Classical Heisenberg spins on the Cairo pentagonal lattice, with J₁, J₂ and J₃

The infinite Cairo pentagonal lattice has sites (0,0), (4,4) of type A and (1,−3), (−3,−1), (3,1), (−1,3) of type B, repeated with periods (8,0) and (0,8), with metric R² = x² + y². Each site has a classical unit vector S in three dimensions, and H = Σ J Sᵢ·Sⱼ, counting each pair once, with couplings labelled by symmetry class.

class | R² | example | pairs per site
1 | 8 | (5,−1) to (3,1), B–B | 1/3
2 | 10 | (0,0) to (3,1), A–B | 4/3
3 | 20 | (3,1) to (−1,3), B–B | 4/3

Bound the ground-state energy per site, E₀, for (J₁, J₂, J₃) = (12, −7, −2), (6, 4, 1), (−20, 5, 4) and (12, 13, 12).

Decimal bounds are rounded outwards (lower ones down, upper ones up). Gaps come from the printed bounds.

The Luttinger–Tisza method relaxes |S| = 1 on every site to ⟨|S|²⟩ = 1 on average. The energy is then a quadratic form in Fourier modes, so E₀ ≥ min λ(k), where λ is the lowest eigenvalue of Λ = ½ Σ J e^(ik·r), summed over the separations r from one sublattice to another. Here k·r = ux + vy, and the sublattices are those of (0,0), (4,4), (3,1), (1,−3), (−1,3) and (−3,−1). The nonzero upper entries are
Λ₁₃ = (1/2)J₂ e^(i(3u+v))
Λ₁₄ = (1/2)J₂ e^(i(u−3v))
Λ₁₅ = (1/2)J₂ e^(i(−u+3v))
Λ₁₆ = (1/2)J₂ e^(i(−3u−v))
Λ₂₃ = (1/2)J₂ e^(i(−u−3v))
Λ₂₄ = (1/2)J₂ e^(i(−3u+v))
Λ₂₅ = (1/2)J₂ e^(i(3u−v))
Λ₂₆ = (1/2)J₂ e^(i(u+3v))
Λ₃₄ = Λ₅₆ = (1/2)J₃(e^(i(−2u+4v)) + e^(i(−2u−4v)))
Λ₃₅ = Λ₄₆ = (1/2)J₃(e^(i(4u+2v)) + e^(i(−4u+2v)))
Λ₃₆ = (1/2)J₁ e^(i(2u−2v))
Λ₄₅ = (1/2)J₁ e^(i(−2u−2v))

Symmetric points of the zone, with some exact eigenvalues, are:
k₁ = (0°, 0°): (J₁ − 4J₃)/2, −J₁/2 (×2), 0, and two more
k₂ = (22.5°, 0°)
k₃ = (22.5°, 22.5°): J₁/2 (×2), and four more

For (12, −7, −2), in terms of each class's mean C = ⟨Sᵢ·Sⱼ⟩, the energy per site is E = 4C₁ − (28/3)C₂ − (8/3)C₃ ≥ −16. A squared sum of the spins a, b, c, … of a cluster is never negative, and averaging it over the cluster's symmetry images constrains these means. Brackets give the classes of its pairs. Elaborate squares can do better than simple ones, but are listed only where they match the best bound from λ.
On the right triangle a (0,0), b (3,1), c (−1,3) [ab, ac in class 2; bc in 3], ⟨|2a − b − c|²⟩ = 6 − 8C₂ + 2C₃, so L₁ = 3 − 4C₂ + C₃ ≥ 0.
On the triangle a (3,1), b (−1,3), c (1,5) [bc in 1; ab, ac in 3], L₂ = ⟨|b + c − a|²⟩ = 3 + 2C₁ − 4C₃ ≥ 0. So E + 49/4 = (7/3)L₁ + (5/4)L₂ + (3/2)(1 + C₁) ≥ 0.
In floating point, λ = −8.9499, −9.9427, −10.6158 at the symmetric points. The least found is −10.7188, at k = (14.9°, 14.9°). A grid of N steps along each reciprocal period misses at most B(2π/N)²/8, where B sums bounds on Λ's second derivatives in those phases. With B = 99/32, the grids N = 8, 64, 8192 (refined only where needed, in interval arithmetic) have the least λ = −10.6995, −10.7187, −10.7188, and so prove E₀ ≥ −10.94, −10.7225, −10.7189, in 0.4 s. The eigenvector there would need |S|² = (0.94, 0.94, 0.13, 1.93, 1.93, 0.13) on the sublattices.
Lyons and Kaplan fix ⟨|S|²⟩ on each type of site, so a shift of Λ’s diagonal that sums to zero costs unit spins nothing. Adding −6/13 on A and 3/13 on B lifts the least λ to −10.7113, at k = (14.7°, 14.7°). With B = 99/32, the grid N = 8192 has the least λ = −10.71129, and so proves E₀ ≥ −10.7113, in 0.1 s. The eigenvector there would need |S|² = (1.00, 1.00, 0.14, 1.86, 1.86, 0.14) on the sublattices.
Coplanar spins at azimuth k·r + φ on the site at r (one φ for each sublattice), with k = (22.5°, −22.5°), φ = (0°, −90°, −90°, −45°, 135°, 0°), all at polar angle 90° (as whenever none is given), have C = (−1, 0.7071, 0) and E ≤ −10.5996. Noncoplanar spins, optimized in the 36-site cell with periods (8,8), (24,−24) (directions not listed), have C = (−0.90116, 0.72035, 0.12454) and E ≤ −10.6600. So −10.7113 ≤ E₀ ≤ −10.6600. Relative to the size of the upper bound, the gaps were 50% (bonds), 15% (squares), 0.55% (Luttinger–Tisza) and 0.48% (Lyons–Kaplan).

For (6, 4, 1), E = 2C₁ + (16/3)C₂ + (4/3)C₃ ≥ −26/3.
On the sites of L₁, ⟨|2a + b + c|²⟩ = 6 + 8C₂ + 2C₃, so L₃ = 3 + 4C₂ + C₃ ≥ 0. So E + 6 = (4/3)L₃ + 2(1 + C₁) ≥ 0.
Here λ = −3.6847, −4.7578, −5.7720 at the symmetric points. The least found is −5.7720, at k₃. With B = 13/8, the grids N = 8, 64, 8192 each have the least λ = −5.7720, and so prove E₀ ≥ −5.90, −5.7740, −5.7721.
Adding −2/17 on A and 1/17 on B lifts the least λ to −5.7712, at k₃. With B = 13/8, the grid N = 8192 has the least λ = −5.7712, and so proves E₀ ≥ −5.7713.
Coplanar spins with k = (22.5°, 22.5°), φ = (0°, −90°, 135°, 180°, 90°, −45°) have C = (−1, −0.7071, 0) and E ≤ −5.7712. So −5.7713 ≤ E₀ ≤ −5.7712. The gaps were 50% (bonds), 4.0% (squares), 0.016% (Luttinger–Tisza) and 0.0017% (Lyons–Kaplan, all from the grid and rounding).

For (−20, 5, 4), E = −(20/3)C₁ + (20/3)C₂ + (16/3)C₃ ≥ −56/3.
On the sites of L₁, L₄ = ⟨|a + b + c|²⟩ = 3 + 4C₂ + 2C₃ ≥ 0. So E + 41/3 = (5/3)L₄ + (20/3)(1 − C₁) + 2(1 + C₃) ≥ 0.
Here λ = −18, −11.5024, −10 at the symmetric points. The least found is −18, at k₁. That is weaker than the bound so far. The eigenvector at (0°, 0°) would need |S|² = (0, 0, 3/2, 3/2, 3/2, 3/2) on the sublattices.
Adding −119/12 on A and 119/24 on B lifts the least λ to −13.0417, at k₁. With B = 145/32, the grid N = 8192 has the least λ = −13.04167, and so proves E₀ ≥ −13.0417.
Coplanar spins with k = (0°, 0°), φ = (0°, 0°, 108.2°, −108.2°, −108.2°, 108.2°) have C = (1, −0.31233, −0.80489) and E ≤ −13.0416. So −13.0417 ≤ E₀ ≤ −13.0416. The gaps were 43% (bonds), 4.8% (squares) and 0.00077% (Lyons–Kaplan, all from the grid and rounding).

For (12, 13, 12), E = 4C₁ + (52/3)C₂ + 16C₃ ≥ −112/3.
On the sites of L₂, L₅ = ⟨|a + b + c|²⟩ = 3 + 2C₁ + 4C₃ ≥ 0. So E + 113/6 = (13/3)L₄ + (11/6)L₅ + (1/3)(1 + C₁) ≥ 0.
Here λ = −18, −14.4423, −16.3417 at the symmetric points. The least found is −18, at k₁. With B = 329/32, the grids N = 8, 64, 8192 each have the least λ = −18, and so prove E₀ ≥ −18.80, −18.013, −18.0001, in 3 s. The eigenvector at (0°, 0°) would need |S|² = (0, 0, 3/2, 3/2, 3/2, 3/2) on the sublattices.
Adding −34/13 on A and 17/13 on B lifts the least λ to −16.6953, at k₃. With B = 329/32, the grid N = 8192 has the least λ = −16.69526, and so proves E₀ ≥ −16.6953, in 1 s.
Coplanar spins with k = (67.5°, 22.5°), φ = (0°, 90°, 0°, 135°, 135°, 90°) have C = (−1, −0.70711, 0) and E ≤ −16.2565. Noncoplanar spins with k = (22.5°, 22.5°), φ = (180°, −90°, −135°, 90°, 0°, 45°) and polar angles (90°, 90°, 50°, 130°, 130°, 50°) have C = (−0.173648, −0.541675, −0.413176) and E ≤ −16.6944. So −16.6953 ≤ E₀ ≤ −16.6944. The gaps were 124% (bonds), 13% (squares), 7.8% (Luttinger–Tisza) and 0.0054% (Lyons–Kaplan).